Density-matrix bounds for KOH as the K–O bond stretches, (8e, 9o)

The model geometry is linear, with these bond lengths in Å: K–O 2.18; O–H 0.96. From there K–O is set to r = 1.9, 2.18, 2.6, 3.2, 3.7, 4.4 and 5.4 Å, the pieces moving rigidly. At each point H is the Coulomb Hamiltonian of 8 electrons in the 9 natural orbitals of a ¹A₁ CASSCF/def2-TZVP solution, with 10 inner orbitals (6 a₁, 2 b₁, 2 b₂) kept full. This finite model is defined by its integrals in double precision, and its lower bounds say nothing about the continuum.

Orbitals at 2.18 Å (C2v labels; main atomic weights; outer means beyond the valence shells):
1 (a₁): mainly s (σ); O 2s 87%, H 1s 10%
2 (b₁), 3 (b₂): O 2pπ
4 (a₁): σ(O–H); O 2p 73%, H 1s 25%
5 (a₁): σ*(O–H); H 1s 52%, O 2p 23%, non-valence 17%
6 (b₁), 7 (b₂): outer O pπ
8 (a₁): outer O sσ
9 (a₁): outer O dσ

E(r) is H's lowest singlet eigenvalue, in millihartree (mEh) from −674.634 hartree. The correlation energy will mean its depth below the restricted Hartree–Fock solution of H that is reached from Φ, the closed-shell determinant of these orbitals with most weight in that state. How do the lower bounds hold up along this path, and do MP2 or coupled cluster fall below them?

Energy bounds are rounded outwards (lower ones down, upper ones up), and MP2, CCSD and CCSD(T) energies towards E. The bounds' gaps, and the percentages that follow, come from the printed numbers.

⟨H⟩ is linear in the one- and two-electron density matrices (the moments), so its minimum under conditions that every state obeys is a lower bound, here certified in interval arithmetic. The minimizing moments are called the optimum. With annihilators a, occupations n = a†a and their total N, ⟨B†B⟩ ≥ 0 for any linear combination B of monomials aa (D), a†a† (Q) or a†a (G). For aaa (T1) or a†aa (T2), the three-electron terms cancel in ⟨B†B + BB†⟩ ≥ 0. The moments are spin-invariant, and obey the sum rules ⟨X(N − 8)⟩ = ⟨XS_z⟩ = 0 for X = 1 or a†a.

Full CI gives the trial state Ψ (¹A₁), which is numerically exact, so the gaps below are the lower bounds' own slack.
r | natural occupations | weight of Φ | correlation energy | E ≤
1.9 Å | 1.99 1.97 1.97 1.97 0.03 0.03 0.03 0.01 0.00 | 0.95 | 148 | −116.509
2.18 Å | 1.99 1.97 1.97 1.97 0.03 0.03 0.03 0.01 0.00 | 0.95 | 151 | −150.826
2.6 Å | 1.98 1.97 1.97 1.97 0.03 0.03 0.03 0.02 0.00 | 0.95 | 153 | −141.078
3.2 Å | 1.98 1.97 1.97 1.97 0.03 0.03 0.03 0.02 0.00 | 0.95 | 154 | −104.546
3.7 Å | 1.98 1.97 1.97 1.97 0.03 0.03 0.03 0.02 0.00 | 0.95 | 153 | −77.650
4.4 Å | 1.98 1.97 1.97 1.97 0.03 0.03 0.03 0.02 0.00 | 0.95 | 152 | −48.853
5.4 Å | 1.98 1.97 1.97 1.97 0.03 0.03 0.03 0.02 0.00 | 0.95 | 150 | −21.157

Lower bounds, with each gap as a share of the correlation energy:
r | DQ | DQG | DQG+T1 | DQG+T1+T2
1.9 Å | −1119 (677%) | −131.43 (10%) | −123.39 (4.6%) | −116.984 (0.32%)
2.18 Å | −1187 (686%) | −166.53 (10%) | −158.01 (4.8%) | −151.344 (0.34%)
2.6 Å | −1206 (696%) | −157.50 (11%) | −148.51 (4.9%) | −141.633 (0.36%)
3.2 Å | −1179 (698%) | −121.27 (11%) | −112.07 (4.9%) | −105.113 (0.37%)
3.7 Å | −1147 (699%) | −94.31 (11%) | −85.13 (4.9%) | −78.208 (0.36%)
4.4 Å | −1105 (695%) | −65.29 (11%) | −56.23 (4.9%) | −49.394 (0.36%)
5.4 Å | −1062 (694%) | −37.33 (11%) | −28.44 (4.9%) | −21.680 (0.35%)
mean seconds | 0.1 | 0.2 | 0.5 | 3.9

Next is the DQG optimum, uncertified. An eigenvalue is the least value of a condition's mean square over B with coefficients of norm 1 (– if above −10⁻⁵).
r | DQG gap | largest difference from Ψ's occupations | T1 eigenvalue | T2 eigenvalue | gap closed by T1
1.9 Å | 14.921 | 0.0041 | −0.0044 | −0.0060 | 54%
2.18 Å | 15.704 | 0.0044 | −0.0049 | −0.0068 | 54%
2.6 Å | 16.422 | 0.0046 | −0.0054 | −0.0078 | 55%
3.2 Å | 16.724 | 0.0047 | −0.0056 | −0.0082 | 55%
3.7 Å | 16.66 | 0.0047 | −0.0055 | −0.0081 | 55%
4.4 Å | 16.437 | 0.0047 | −0.0053 | −0.0078 | 55%
5.4 Å | 16.173 | 0.0046 | −0.0051 | −0.0075 | 55%

At 2.18 Å, Ψ has the leading weights |222200000⟩ 0.952, |211201100⟩ 0.0069, |222020000⟩ 0.0060 (digits are occupations of that point's natural orbitals, in order). The DQG optimum violates T1, for example on orbitals 2 [O 2pπ], 6 [outer O pπ] and 8 [outer O sσ]. Take B₁ = a₈↓a₈↑a₆↑ and B₂ = a₆↑a₂↓a₂↑ (braces are anticommutators).
rounded mean of | Ψ | DQG
{B₁†, B₁} = n₆↑n₈↑n₈↓ + (1−n₆↑)(1−n₈↑)(1−n₈↓) = 1 − n₆↑ − n₈↑ − n₈↓ + n₆↑n₈↑ + n₆↑n₈↓ + n₈↑n₈↓ | 0.9762 | 0.9772
{B₂†, B₂} = n₂↑n₂↓n₆↑ + (1−n₂↑)(1−n₂↓)(1−n₆↑) | 0.0009 | 0.0003
{B₁†, B₂} = [n₆↑ + (1−n₆↑)]a†₈↑a†₈↓a₂↓a₂↑ = a†₈↑a†₈↓a₂↓a₂↑ | −0.0184 | −0.0315
In the last column the cross term's size exceeds the Cauchy–Schwarz limit √(0.9772×0.0003) = 0.0171. For B = B₁ + 21B₂, ⟨B†B + BB†⟩ = 0.9772 + 441×0.0003 − 42×0.0315 = −0.2135, against 0.6003 in Ψ. Alone, this 2×2 block gains next to nothing.

That optimum also violates T2, for example on orbitals 4 [σ(O–H)], 7 [outer O pπ] and 9 [outer O dσ]. Take B₁ = a†₇↓a₉↑a₄↓ and B₂ = a†₇↑a₉↑a₄↑.
rounded mean of | Ψ | DQG
{B₁†, B₁} = n₄↓(1−n₇↓)n₉↑ + (1−n₄↓)n₇↓(1−n₉↑) = n₇↓ − n₄↓n₇↓ + n₄↓n₉↑ − n₇↓n₉↑ | 0.0021 | 0.0009
{B₂†, B₂} = n₄↑(1−n₇↑)n₉↑ + (1−n₄↑)n₇↑(1−n₉↑) | 0.0018 | 0.0004
{B₁†, B₂} = −[n₉↑ + (1−n₉↑)]a†₄↓a†₇↑a₇↓a₄↑ = −a†₄↓a†₇↑a₇↓a₄↑ | −0.0007 | −0.0013
In the last column the cross term's size exceeds the Cauchy–Schwarz limit √(0.0009×0.0004) = 0.0006. For B = B₁ + B₂, ⟨B†B + BB†⟩ = 0.0009 + 0.0004 − 2×0.0013 = −0.0013, against 0.0025 in Ψ. Alone, this 2×2 block gains next to nothing.

At 3.2 Å, where the DQG gap is largest in mEh, Ψ has the leading weights |222200000⟩ 0.949, |211201100⟩ 0.0069, |222020000⟩ 0.0058. The DQG optimum violates T2, for example on orbitals 4 [σ(O–H)], 6 [outer O pπ] and 9 [outer O dσ]. Take B₁ = a†₆↓a₉↑a₄↓ and B₂ = a†₆↑a₉↑a₄↑.
rounded mean of | Ψ | DQG
{B₁†, B₁} = n₄↓(1−n₆↓)n₉↑ + (1−n₄↓)n₆↓(1−n₉↑) = n₆↓ − n₄↓n₆↓ + n₄↓n₉↑ − n₆↓n₉↑ | 0.0022 | 0.0010
{B₂†, B₂} = n₄↑(1−n₆↑)n₉↑ + (1−n₄↑)n₆↑(1−n₉↑) | 0.0020 | 0.0005
{B₁†, B₂} = −[n₉↑ + (1−n₉↑)]a†₄↓a†₆↑a₆↓a₄↑ = −a†₄↓a†₆↑a₆↓a₄↑ | −0.0008 | −0.0015
In the last column the cross term's size exceeds the Cauchy–Schwarz limit √(0.0010×0.0005) = 0.0007. For B = B₁ + B₂, ⟨B†B + BB†⟩ = 0.0010 + 0.0005 − 2×0.0015 = −0.0015, against 0.0026 in Ψ. Alone, this 2×2 block gains next to nothing.

That optimum also violates T1, for example on orbitals 3 [O 2pπ], 7 [outer O pπ] and 8 [partly outer O sσ]. Take B₁ = a₈↓a₈↑a₇↑ and B₂ = a₇↑a₃↓a₃↑.
rounded mean of | Ψ | DQG
{B₁†, B₁} = n₇↑n₈↑n₈↓ + (1−n₇↑)(1−n₈↑)(1−n₈↓) = 1 − n₇↑ − n₈↑ − n₈↓ + n₇↑n₈↑ + n₇↑n₈↓ + n₈↑n₈↓ | 0.9744 | 0.9760
{B₂†, B₂} = n₃↑n₃↓n₇↑ + (1−n₃↑)(1−n₃↓)(1−n₇↑) | 0.0010 | 0.0002
{B₁†, B₂} = [n₇↑ + (1−n₇↑)]a†₈↑a†₈↓a₃↓a₃↑ = a†₈↑a†₈↓a₃↓a₃↑ | −0.0204 | −0.0323
In the last column the cross term's size exceeds the Cauchy–Schwarz limit √(0.9760×0.0002) = 0.0140. For B = B₁ + 20B₂, ⟨B†B + BB†⟩ = 0.9760 + 400×0.0002 − 40×0.0323 = −0.2360, against 0.5584 in Ψ. Alone, this 2×2 block gains next to nothing.

At 5.4 Å, Ψ has the leading weights |222200000⟩ 0.952, |222020000⟩ 0.0064, |211201100⟩ 0.0063. The DQG optimum violates T1, for example on orbitals 2 [O 2pπ], 6 [outer O pπ] and 8 [outer O sσ]. Take B₁ = a₈↓a₈↑a₆↑ and B₂ = a₆↑a₂↓a₂↑.
rounded mean of | Ψ | DQG
{B₁†, B₁} = n₆↑n₈↑n₈↓ + (1−n₆↑)(1−n₈↑)(1−n₈↓) = 1 − n₆↑ − n₈↑ − n₈↓ + n₆↑n₈↑ + n₆↑n₈↓ + n₈↑n₈↓ | 0.9764 | 0.9775
{B₂†, B₂} = n₂↑n₂↓n₆↑ + (1−n₂↑)(1−n₂↓)(1−n₆↑) | 0.0009 | 0.0001
{B₁†, B₂} = [n₆↑ + (1−n₆↑)]a†₈↑a†₈↓a₂↓a₂↑ = a†₈↑a†₈↓a₂↓a₂↑ | −0.0193 | −0.0302
In the last column the cross term's size exceeds the Cauchy–Schwarz limit √(0.9775×0.0001) = 0.0099. For B = B₁ + 21B₂, ⟨B†B + BB†⟩ = 0.9775 + 441×0.0001 − 42×0.0302 = −0.2468, against 0.5627 in Ψ. Alone, this 2×2 block gains next to nothing.

MP2, CCSD (iterated from the CISD amplitudes) and CCSD(T) are floating-point values for the same H, on the restricted Hartree–Fock solution that Φ relaxes to. A value below a lower bound is marked with the first rung that shows it. Unmarked values lie above E.
r | HOMO–LUMO gap (hartree) | MP2 | CCSD | CCSD(T)
1.9 Å | 1.26 | −118.9 < DQG+T1+T2 | −115.52 | −115.66
2.18 Å | 1.25 | −153.7 < DQG+T1+T2 | −149.75 | −149.91
2.6 Å | 1.24 | −144.4 < DQG+T1+T2 | −139.91 | −140.11
3.2 Å | 1.22 | −108.0 < DQG+T1+T2 | −103.34 | −103.56
3.7 Å | 1.21 | −80.8 < DQG+T1+T2 | −76.46 | −76.68
4.4 Å | 1.20 | −51.3 < DQG+T1+T2 | −47.70 | −47.92
5.4 Å | 1.19 | −22.85 < DQG+T1+T2 | −20.05 | −20.26
MP2 is below this H's exact energy at 1.9 Å, 2.18 Å, 2.6 Å, 3.2 Å, 3.7 Å, 4.4 Å and 5.4 Å, at 3.2 Å by at least −105.113 − (−108.0) = 2.887 mEh (1.9% of the correlation energy).

One point's lower bound and another's upper bound enclose E(5.4 Å) − E(2.18 Å), which the trial energies put at 129.669.
conditions | at least | at most | width over that
DQG | −37.33 − (−150.826) = 113.496 | −21.157 − (−166.53) = 145.373 | 25%
DQG+T1 | −28.44 − (−150.826) = 122.386 | −21.157 − (−158.01) = 136.853 | 11%
DQG+T1+T2 | −21.680 − (−150.826) = 129.146 | −21.157 − (−151.344) = 130.187 | 0.80%
DQG+T1 proves that 2.18 Å is the lowest of these points in this orbital space, whereas DQG cannot rule out 2.6 Å.